Lowest energy at 3/2 flux quanta per cell in an oblique lattice with plane group p2

A spinless charge in the infinite plane has H = (−i∇ − A)² + V, with

V = −0.2 C₁ − 0.1 C₂
C₁ = cos x
C₂ = cos(2x − y)

The coordinates are the phases bᵢ·r of the cell's reciprocal basis, so ∇² = ∂x² + 0.5∂x∂y + 1.25∂y², with energies in units of ħ²b₁²/2m. Reciprocal vectors G = (h, j) have integer entries, and |G|² = h² + 0.5hj + 1.25j². Lengths are in units of 1/b₁. The field B = curl A is uniform, and B times the cell's area is 2π × 3/2. Bound the bottom E₀ of the spectrum.

Bounds are rounded outwards (lower ones down, upper ones up) unless marked ≈, and the factors exp(−X/2) and √(1 − exp(−X)) below are rounded up. Percentages come from the printed numbers.

The cell's area is 4π²/√1.1875, so B ≈ 0.2601526, and without V the Landau levels are (2n + 1)B. Term by term, V ≥ v = −(0.2×1 + 0.1×1) = −0.3. Hence E₀ ≥ B + v ≥ −0.0399. By the diamagnetic inequality, E₀ is also at least its value with no field, which plane waves put above −0.0209. To mix the two, let K = (−i∇ − A)² ≥ B and write H = 0.8K + (0.2K + V). The bracket is at least the bottom of −0.2∇² + V, which plane waves put above −0.0830. So E₀ ≥ 0.8B − 0.0830 ≥ 0.1251, better than either.

Let P project on the lowest Landau level. It turns a wave exp(iG·r) into exp(−X/2) times a unitary, with X = |G|²/2B. These are the waves of V and V²:

wave | G² | sum of coefficients' sizes ≤ | X | exp(−X/2) ≤
C₁ | 1 | 1 | 1.92 | 0.383
C₂ | 4.25 | 1 | 8.17 | 0.017
C₃ = cos(x − y) | 1.75 | 1 | 3.36 | 0.187
C₄ = cos 2x | 4 | 1 | 7.69 | 0.022
C₅ = cos(3x − y) | 8.75 | 1 | 16.8 | 0.001
C₆ = cos(4x − 2y) | 17 | 1 | 32.7 | 0.001

So ‖PVP‖ ≤ 0.2×0.383 + 0.1×0.017 = 0.0783. Each wave leaks out of the level with amplitude √(1 − exp(−X)), so the squared coupling to higher levels is at most (0.2×0.924 + 0.1×1)² ≤ 0.0812. It's also at most ‖PV²P‖, and
V² = 0.025 + 0.02 C₃ + 0.02 C₄ + 0.02 C₅ + 0.005 C₆
makes that at most 0.025 + 0.02×0.187 + 0.02×0.022 + 0.02×0.001 + 0.005×0.001 ≤ 0.0293. The two blocks of H are at least B − 0.0783 ≥ 0.18185 and 3B + v ≥ 0.48045. The 2×2 matrix with that diagonal and squared coupling 0.0293 gives E₀ ≥ 0.1040, which is no improvement. From above, the level's Gaussian state damps each wave by exp(−X). Centred at (0, 0)π, where C₁ ≈ 1.00 and C₂ ≈ 1.00, it gives E₀ ≤ 0.2309.

The unitaries for (1, 0) and (0, 1) commute up to exp(±2πi × 2/3), so they reduce to 3×3 clock and shift matrices, times phases exp(iθ₁) and exp(iθ₂). Now let P keep N levels. At each θ, Ritz's method gives an upper bound. Any E < (2N + 1)B + v is a lower one if no eigenvalue falls below it on subtracting [PV²P − (PVP)²]/[(2N + 1)B + v − E] (Schur). The best state's energy is stationary in θ, so a grid of half-spacing δ misses it by at most ½Σ|V(G)|(|h| + |j|)²δ² ≈ 0.550δ², an allowance that the lower bounds include.

N | (2N + 1)B + v | E₀ ≥ | E₀ ≤ | width/(B − E₀) | allowance for θ | time
1 | 0.48 | 0.1274 | 0.1837 | 63% | 0.00021 | 0.5 s
2 | 1.00 | 0.1600 | 0.1837 | 27% | 0.00021 | 0.6 s
4 | 2.04 | 0.1696 | 0.1745 | 5.5% | 2.3×10⁻⁵ | 2.3 s
8 | 4.12 | 0.17122 | 0.17204 | 0.92% | 2.3×10⁻⁵ | 2.8 s
20 | 10.37 | 0.171417 | 0.171442 | 0.028% | 2.3×10⁻⁵ | 7.9 s

So 0.171417 ≤ E₀ ≤ 0.171442, and the lattice lowers the energy by between 0.088710 and 0.088736. The lowest level's upper bound alone finds 86% of the proved 0.088710. At other fields:

flux quanta | B | E₀ | B − E₀
0 | 0 | [−0.0209, −0.0208] | [0.0208, 0.0209]
1 | 0.17344 | [0.1074, 0.1077] | [0.0657, 0.0661]
3/2 | 0.2601526 | [0.171417, 0.171442] | [0.088710, 0.088736]
4 | 0.69374 | [0.5487, 0.5489] | [0.1448, 0.1451]